Replacing the long-range repulsion in a 10-dot piece of the triangular lattice by a short-range lower bound

The dots, with one orbital each, lie on a triangular grid:

   1       2
 3   4   5   6
   7       8
     9  10

The 14 nearest-neighbour bonds are 3–4–5–6, 9–10, 1–3, 1–4, 2–5, 2–6, 3–7, 4–7, 5–8, 6–8, 7–9 and 8–10. The Hamiltonian is H = −t Σ hᵢⱼ + U Σ nᵢ↑nᵢ↓ + Σ Vᵢⱼnᵢnⱼ, where hᵢⱼ = Σσ (c†ᵢσ cⱼσ + h.c.) hops along a bond. Here t = 1 and U = 8, so energies are in units of t. The last sum has each pair of dots once. At r spacings apart, Vᵢⱼ is 2/r rounded to 0.01.

E₀ is the lowest energy of this finite extended Hubbard model with four electrons. How much of the repulsion can a short-range model keep, while staying below it as an operator?

Bounds are rounded outwards (lower ones down, upper ones up), and the uniform repulsion W is rounded down. Errors come from the printed numbers.

Up to one-body terms the repulsion is ½Σᵢⱼ Vᵢⱼnᵢnⱼ, with Vᵢᵢ = U. Its rows for inequivalent dots are:
dot 1: 8.00, 1.00, 2.00, 2.00, 1.15, 0.76, 1.15, 0.76, 0.76, 0.67
dot 3: 2.00, 0.76, 8.00, 2.00, 1.00, 0.67, 2.00, 0.76, 1.00, 0.76
dot 4: 2.00, 1.15, 2.00, 8.00, 2.00, 1.00, 2.00, 1.15, 1.15, 1.00
dot 7: 1.15, 0.76, 2.00, 2.00, 1.15, 0.76, 8.00, 1.00, 2.00, 1.15
dot 9: 0.76, 0.67, 1.00, 1.15, 1.00, 0.76, 2.00, 1.15, 8.00, 2.00

Put xᵢ = nᵢ − ρᵢ, with ρ = (0.41, 0.41, 0.49, 0.35, 0.35, 0.49, 0.45, 0.45, 0.3, 0.3) rounded from the symmetry-averaged density of H's numerical ground state, so that Σxᵢ = 0; all eigenvalues below are on such neutral vectors. If V − W is positive semidefinite on them, dropping ½x·(V − W)x can only lower the energy. This is Onsager's argument, and it leaves the repulsion W and a one-body potential. The simpler model's ground state, tried in the full H, also gives an upper bound. A uniform on-site W can be as large as V's least eigenvalue, 5.197, whose charge pattern is (0.21, −0.21, −0.10, −0.44, 0.44, 0.10, 0.38, −0.38, −0.32, 0.32). With W = 5.19, the dropped term's mean in H's numerical ground state is spread over V's eigenvectors as follows.

eigenvalue v | ⟨x²⟩ along it | ½(v − 5.19)⟨x²⟩
5.197 | 0.3641 | 0.001
5.479 | 0.3950 | 0.057
5.505 | 0.3440 | 0.054
5.850 | 0.3426 | 0.113
6.309 | 0.3270 | 0.183
6.568 | 0.3073 | 0.212
6.903 | 0.2490 | 0.213
8.893 | 0.1651 | 0.306
9.874 | 0.0554 | 0.130

A small semidefinite program then chooses, for each of three ranges, a W that is positive semidefinite on neutral vectors and makes that mean nearly least, and V − W ⪰ 0 is checked exactly after rounding. The table has one entry of each symmetry class where some W isn't 0.

dot or pair | V | W on-site | W up to one bond | W up to two bonds
1 | 8.00 | 5.35 | 6.76 | 6.89
3 | 8.00 | 5.87 | 6.85 | 7.28
4 | 8.00 | 5.30 | 6.56 | 6.79
7 | 8.00 | 4.71 | 6.31 | 6.94
9 | 8.00 | 5.33 | 6.67 | 6.81
1–3 | 2.00 | 0 | 0.95 | 1.19
1–4 | 2.00 | 0 | 0.75 | 0.94
3–4 | 2.00 | 0 | 0.79 | 1.06
3–7 | 2.00 | 0 | 0.70 | 1.20
4–5 | 2.00 | 0 | 0.69 | 0.85
4–7 | 2.00 | 0 | 0.64 | 0.94
7–9 | 2.00 | 0 | 0.64 | 0.93
9–10 | 2.00 | 0 | 0.89 | 0.92
1–5 | 1.15 | 0 | 0 | 0.15
1–7 | 1.15 | 0 | 0 | 0.33
3–5 | 1.00 | 0 | 0 | 0.10
3–9 | 1.00 | 0 | 0 | 0.18
4–8 | 1.15 | 0 | 0 | 0.13
4–9 | 1.15 | 0 | 0 | 0.08
7–10 | 1.15 | 0 | 0 | 0.14

Each interacting model's energy is certified by Cholesky factorization in every spin sector, in about 0.4 s. The best determinant found, which breaks spin symmetry with |n↑ − n↓| up to 0.40, gives −1.099, which is 0.823 above the last row's upper bound. Errors are measured from that bound, as shares of this correlation energy.

W | largest eigenvalue of V − W | dropped term's mean in H's state | Σ⟨nᵢ↑nᵢ↓⟩ in the simpler model | E₀ ≥ | E₀ ≤ | lower bound's error
none (Hartree) | 9.87 | 7.885 | 0.58 | −10.649 | 2.401 | 1060%
uniform on-site | 4.68 | 1.269 | 0.12 | −3.267 | −1.833 | 163%
on-site | 4.54 | 1.105 | 0.12 | −3.101 | −1.834 | 143%
up to one bond | 1.52 | 0.221 | 0.10 | −2.150 | −1.915 | 28%
up to two bonds | 0.88 | 0.129 | 0.10 | −2.055 | −1.919 | 16%
all of V | 0.00 | 0.000 | 0.10 | −1.923 | −1.922 | –

Cutting V off in the fluctuations x, while keeping the one-body potential, isn't safe. Taking U alone or U and the bonds' Vᵢⱼ as W leaves least eigenvalues of −2.80 and −2.95 in V − W, and gives energies of about 0.316 and −1.749, both above E₀.